Which solvable potential comes closest to a linear potential with an exponential centre?

In the continuum in three dimensions, H = −∇² + V(r) (ħ = 1, mass ½), with V(r) = r + 8e^(−r). With n radial nodes, bound the levels (n = 0, ℓ = 1), (n = 1, ℓ = 0), (n = 0, ℓ = 2) and (n = 1, ℓ = 1) by pointwise comparison with solvable potentials. Errors, in brackets, are relative to the kinetic energy.

Bounds are rounded outwards (lower ones down, upper ones up). Errors and the gap come from the printed numbers.

Let U be V plus the centrifugal term. If U − W ≥ c everywhere, min–max puts each level above c plus W's level, and U − W ≤ c puts it below. Each c is proved in interval arithmetic, for rounded parameters. Only some of the forms tried are listed. On each side the last is the best, leaving aside any that barely improves on a simpler one. Errors are measured from the middle of the node count's interval.

For n = 0, ℓ = 1, U = r + 8e^(−r) + 2/r², and a validated node count gives 4.2095 < E < 4.2096, with a kinetic energy near 0.716.
- The Coulomb form, W = s(s − 1)/r² − b/r, has the level −b²/(2n + 2s)². With s = 2 and b = 3.01: W = 2/r² − 3.01/r and U − W ≥ 4.351, tightest at r ≈ 2.6. Adding −(3.01/4)² ≈ −0.5663 gives E ≥ 3.784 (59%).
- The Morse form, W = α²b²(e^(−2α(r − s)) − 2e^(−α(r − s))), has the level −α²(b − n − ½)² if b > n + ½, on the whole line, which only lowers it. With α = 0.38, s = 2.42 and b = 5.18: W = 3.87459856[e^(−0.76(r − 2.42)) − 2e^(−0.38(r − 2.42))] and U − W ≥ 7.34, tightest at r ≈ 1.9 and 3.4. Adding −(0.38·4.68)² ≈ −3.1627 gives E ≥ 4.177 (4.5%).
- From below, the search found no gain from moving s away from 2 in the Coulomb form.
- The pseudoharmonic form, W = s(s − 1)/r² + b²r², has the level b(4n + 2s + 1). With s = 2.62 and b = 0.354: W = 4.2444/r² + 0.125316r² and U − W ≤ 2.0244, tightest at r ≈ 1.8 and 3.3. Adding 0.354·6.24 ≈ 2.2090 gives E ≤ 4.234 (3.4%).
The gap is 8.0%. This is how far the two best curves lie from U:
r | 1.3 | 2 | 2.8 | 3.7 | 4.7
probability inside r | 2% | 16% | 50% | 84% | 98%
Morse, below | 0.1078 | 0.0013 | 0.0061 | 0.0037 | 0.0966
pseudoharmonic, above | 0.0840 | 0.0041 | 0.0067 | 0.0061 | 0.1215

For n = 1, ℓ = 0, U = r + 8e^(−r), and a validated node count gives 5.0933 < E < 5.0934, with a kinetic energy near 1.00.
- Morse, with α = 0.29, s = 2.11 and b = 8.56: W = 6.16230976[e^(−0.58(r − 2.11)) − 2e^(−0.29(r − 2.11))] and U − W ≥ 9.2089, tightest at r ≈ 1.2 and 4.3. Adding −(0.29·7.06)² ≈ −4.1918 gives E ≥ 5.017 (7.6%).
- Pseudoharmonic, with s = 1.85 and b = 0.325: W = 1.5725/r² + 0.105625r² and U − W ≤ 2.373, tightest at r ≈ 1.3 and 4.5. Adding 0.325·8.7 ≈ 2.828 gives E ≤ 5.21 (12%).

For n = 0, ℓ = 2, U = r + 8e^(−r) + 6/r², and a validated node count gives 4.7701 < E < 4.7702, with a kinetic energy near 1.08.
- Coulomb, with s = 3 and b = 5.92: W = 6/r² − 5.92/r and U − W ≥ 5.369, tightest at r ≈ 3.1. Adding −(5.92/6)² ≈ −0.974 gives E ≥ 4.39 (35%).
- Morse, with α = 0.38, s = 2.84 and b = 5.14: W = 3.81499024[e^(−0.76(r − 2.84)) − 2e^(−0.38(r − 2.84))] and U − W ≥ 7.8517, tightest at r ≈ 2.2 and 4.0. Adding −(0.38·4.64)² ≈ −3.1089 gives E ≥ 4.742 (2.6%).
- Pseudoharmonic, with s = 3.39 and b = 0.348: W = 8.1021/r² + 0.121104r² and U − W ≤ 2.0869, tightest at r ≈ 1.7 and 3.6. Adding 0.348·7.78 ≈ 2.7074 gives E ≤ 4.795 (2.3%).

For n = 1, ℓ = 1, U = r + 8e^(−r) + 2/r², and a validated node count gives 5.5328 < E < 5.5329, with a kinetic energy near 1.31.
- Morse, with α = 0.34, s = 2.46 and b = 6.66: W = 5.12750736[e^(−0.68(r − 2.46)) − 2e^(−0.34(r − 2.46))] and U − W ≥ 8.532, tightest at r ≈ 1.6 and 4.5. Adding −(0.34·5.16)² ≈ −3.0779 gives E ≥ 5.454 (6.0%).
- Pseudoharmonic, with s = 2.48 and b = 0.329: W = 3.6704/r² + 0.108241r² and U − W ≤ 2.3169, tightest at r ≈ 1.3 and 4.3. Adding 0.329·9.96 ≈ 3.2768 gives E ≤ 5.594 (4.7%).

By these comparisons, the step from (n = 0, ℓ = 2) up to (n = 1, ℓ = 0) is between 0.22 and 0.47, which proves their order.